Boundary terms in a cluster bound for the Hubbard model of poly(2,5-thiazolylene)

An infinite chain of C3HNS units is modelled by one π orbital on each of the sites A, C, D (carbon); B (imine nitrogen); E (sulfur). Each cell's bonds, with the far end's cell offset in brackets, are of six types:
  α: A–B, with t = 2.6
  β: C–D, with t = 2.6
  γ: B–C, with t = 2.2
  δ: D–A(1), with t = 2.2
  ζ: A–E, with t = 1.7
  θ: D–E, with t = 1.7
Coordination numbers are 3 for A and D, and 2 for B, C and E.

  H = −Σ_bonds t T_ij + Σ_sites [(U/2) q_i² + ε q_i],

with T_ij = Σ_σ (c†_iσ c_jσ + h.c.) and q_i = n_i − Z_i. Here U = 6; ε = 0, Z = 1 on A, C and D; ε = −1.2, Z = 1 on B; ε = 0, Z = 2 on E. Energies are in eV. There is n = 1 electron per site (the neutral chain has 6 per cell, so it is doped), and e is the ground-state energy per site.

Take the clusters I = A0 B0 C0 D0 and II = A0 D0 E0 A1, with sites numbered 1 to 4 in that order. Sites are named by position, so B1 is site B of cell 1. Which equalities between the means of equivalent operators raise their lower bound on e most, starting from equal weights?

Bounds are rounded outwards (lower ones down, upper ones up). Gaps and percentages come from the printed numbers.

Averaging a ground state over the lattice's symmetries keeps its energy and gives equivalent terms equal means. So if a cluster operator h has the same total coefficient, for each type of term, as one cell of H − μ Σ q_i, then 5e + μ = ⟨h⟩, which is at least the lowest level λ of h over all sectors of particle number and Sᶻ. Each bound has its own best μ, and a cluster's means refer to a mixture of the lowest states of h with the right density. Cluster I has the bonds α 12, β 34, γ 23. Cluster II has the bonds δ 24, ζ 13, θ 23. Equal weights on all their symmetric copies give
  h on I = −2.6(T_12 + T_34) − 2.2 T_23 + q_1² + 3(q_2² + q_3²) + 1.5 q_4² − 1.2 q_2 − μ[(q_2 + q_3) + (1/3) q_1 + 0.5 q_4],
  h on II = −2.2 T_24 − 1.7(T_13 + T_23) + (q_1² + q_4²) + 1.5 q_2² + 3 q_3² − μ[(1/3)(q_1 + q_4) + 0.5 q_2 + q_3],
and, adding the two λ, e ≥ −2.2818 at μ ≈ −3.60. The largest sector has 36 states. Some of the means that should agree are (uncertified)
  q_1² in I 0.363, q_1² in II 0.410, q_4² in II 0.378;
  q_4² in I 0.346, q_2² in II 0.396;
  q_1 in I 0.080, q_1 in II −0.315, q_4 in II 0.057;
  q_4 in I 0.051, q_2 in II −0.092.

Upper bounds come from trial states. Uncorrelated sites, filled at random so as to minimize just the on-site terms, have energy 0.6. A Hartree–Fock state in a doubled cell (local spins up to 0.17, hardly any net spin) gives e ≤ −1.2745. Matrix-product states of bond dimension 16, 40 and 100 give e ≤ −1.4009, −1.4321 and −1.4387. A gap is the distance from a lower bound to −1.4387, relative to the energy 0.6 + 1.4387 = 2.0387 gained over the uncorrelated sites.

If operators F and G are equivalent in the lattice, a multiple of F − G may be added to h, and the best one forces ⟨F⟩ = ⟨G⟩. We write S_i for the spin at i, P_ij = c†_i↑ c†_i↓ c_j↓ c_j↑ + h.c., X_ij = Σ_σ (c†_iσ c_jσ + h.c.)(n_i,−σ − ½) and Y_ij = Σ_σ (c†_iσ c_jσ + h.c.)(n_i,−σ − n_j,−σ)². For the five types of operator whose means disagree most, among simple ones on up to three orbitals, imposing just the most violated relation gives
  q_1 in I − q_1 in II, with mean 0.395: e ≥ −2.2332;
  T_12 in II − T_14 in I, with mean 0.391: e ≥ −2.2655;
  Y_12 in II − Y_14 in I, with mean 0.252: e ≥ −2.2652;
  q_1 q_4² in I − q_1 q_2² in II, with mean 0.147: e ≥ −2.2514;
  q_4 in I − q_2 in II, with mean 0.143: e ≥ −2.2759.
Each step below makes such trials and keeps the best, reoptimizing all coefficients. An arrow is a translation, and ~ another symmetry.
step | F | G | their sites | ⟨F⟩, ⟨G⟩ before | both after | lower bound | its rise as a share of the starting gap
1 | q_1 in I | q_1 in II | A0 → A0 | 0.080, −0.315 | −0.156 | −2.2332 | 5.8%
2 | q_4 in I | q_2 in II | D0 → D0 | 0.040, −0.102 | −0.043 | −2.2270 | 0.7%
3 | q_1² in I | q_1² in II | A0 → A0 | 0.403, 0.345 | 0.377 | −2.2241 | 0.3%
4 | S_1·S_2 in II | S_1·S_4 in I | A0 D0 → A0 D0 | 0.007, −0.037 | −0.013 | −2.2205 | 0.4%
5 | q_4 in II | q_1 in II | A1 → A0 | −0.095, −0.183 | −0.140 | −2.2185 | 0.2%
6 | q_4² in II | q_1² in II | A1 → A0 | 0.410, 0.369 | 0.385 | −2.2164 | 0.2%
7 | X_21 in II | X_41 in I | D0 A0 → D0 A0 | 0.059, 0.017 | 0.043 | −2.2145 | 0.2%
8 | q_2² in II | q_4² in I | D0 → D0 | 0.383, 0.348 | 0.369 | −2.2132 | 0.2%
9 | P_14 in I | P_12 in II | A0 D0 → A0 D0 | 0.014, −0.004 | 0.006 | −2.2125 | 0.1%

At step 2 the largest mismatch, 0.144 between T_12 in II and T_14 in I, would have gained 0.0025, against 0.0062 for the one kept. Steps 4, 7 and 9 bring in operators that h did not contain. Rounded to three decimals, the final certificate, at μ = −2.625, adds to h
  0.945(q_1 in I − q_1 in II) + 0.107(q_4 in I − q_2 in II) + 0.062(q_1² in I − q_1² in II) + 0.816(S_1·S_2 in II − S_1·S_4 in I) + 0.418(q_4 in II − q_1 in II) + 0.655(q_4² in II − q_1² in II) + 0.464(X_21 in II − X_41 in I) + 0.355(q_2² in II − q_4² in I) + 0.428(P_14 in I − P_12 in II).
With 0, 1, 2, … electrons the lowest levels are about 0.92, −3.61, −6.78, −7.818, −7.818, −4.24, −0.06, 6.98, 15.50 on I; 8.53, 1.20, −3.08, −4.78, −5.869, −5.28, −3.94, 0.28, 5.80 on II. The proved minima give e ≥ [−7.8182 − 5.8691 + 2.625]/5 ≥ −2.2125.

Optimizing the weights of H's terms imposes 6 relations and gives −2.2188. Whole families add to that:
family | more relations | lower bound | share of that gap closed
+ S_i·S_j | 1 | −2.2152 | 0.5%
+ X_ij | 2 | −2.2165 | 0.3%
+ Y_ij | 1 | −2.2177 | 0.1%
+ P_ij | 1 | −2.2180 | 0.1%
+ the families on up to two orbitals together | 10 | −2.2100 | 1.1%
The single families' largest mismatches at the optimized weights are S_1·S_2 in II 0.005 against S_1·S_4 in I −0.040; X_21 in II 0.051 against X_41 in I 0.008; Y_12 in II −0.201 against Y_14 in I −0.260; P_14 in I 0.015 against P_12 in II −0.003.
The families q_i q_j², q_i q_j, T_ij and q_i² q_j², with five relations in all, gain next to nothing alone and have no row. The last row took <0.1 s from a warm start, and the nine chosen relations reach 97% of its gain over their starting point.

The gap 0.7713 of the best bound splits among the terms of H by the difference of their uncertified means:
term | coefficient per site | mean in the bound | in the best trial state | part of the gap
q_i² on A | 0.6 | 0.388 | 0.414 | 0.016
q_i² on D | 0.6 | 0.366 | 0.415 | 0.029
q_i² on E | 0.6 | 0.815 | 0.347 | −0.281
T_ij on α bonds | −0.52 | 1.636 | 1.046 | 0.307
T_ij on β bonds | −0.52 | 1.605 | 0.958 | 0.336
T_ij on γ bonds | −0.44 | 0.779 | 1.260 | −0.212
T_ij on δ bonds | −0.44 | 1.675 | 0.937 | 0.325
T_ij on ζ bonds | −0.34 | 1.625 | 0.784 | 0.286
T_ij on θ bonds | −0.34 | 0.792 | 0.855 | −0.021
Three smaller terms, not listed, make up −0.014.

Result: −2.2100 ≤ e ≤ −1.4387 eV, a gap of 38%. The lower bound comes from adding the families on up to two orbitals together, by a separate certificate that is not shown. The best mean-field energy found, −1.2745, is too high by 0.1642 to 0.9355.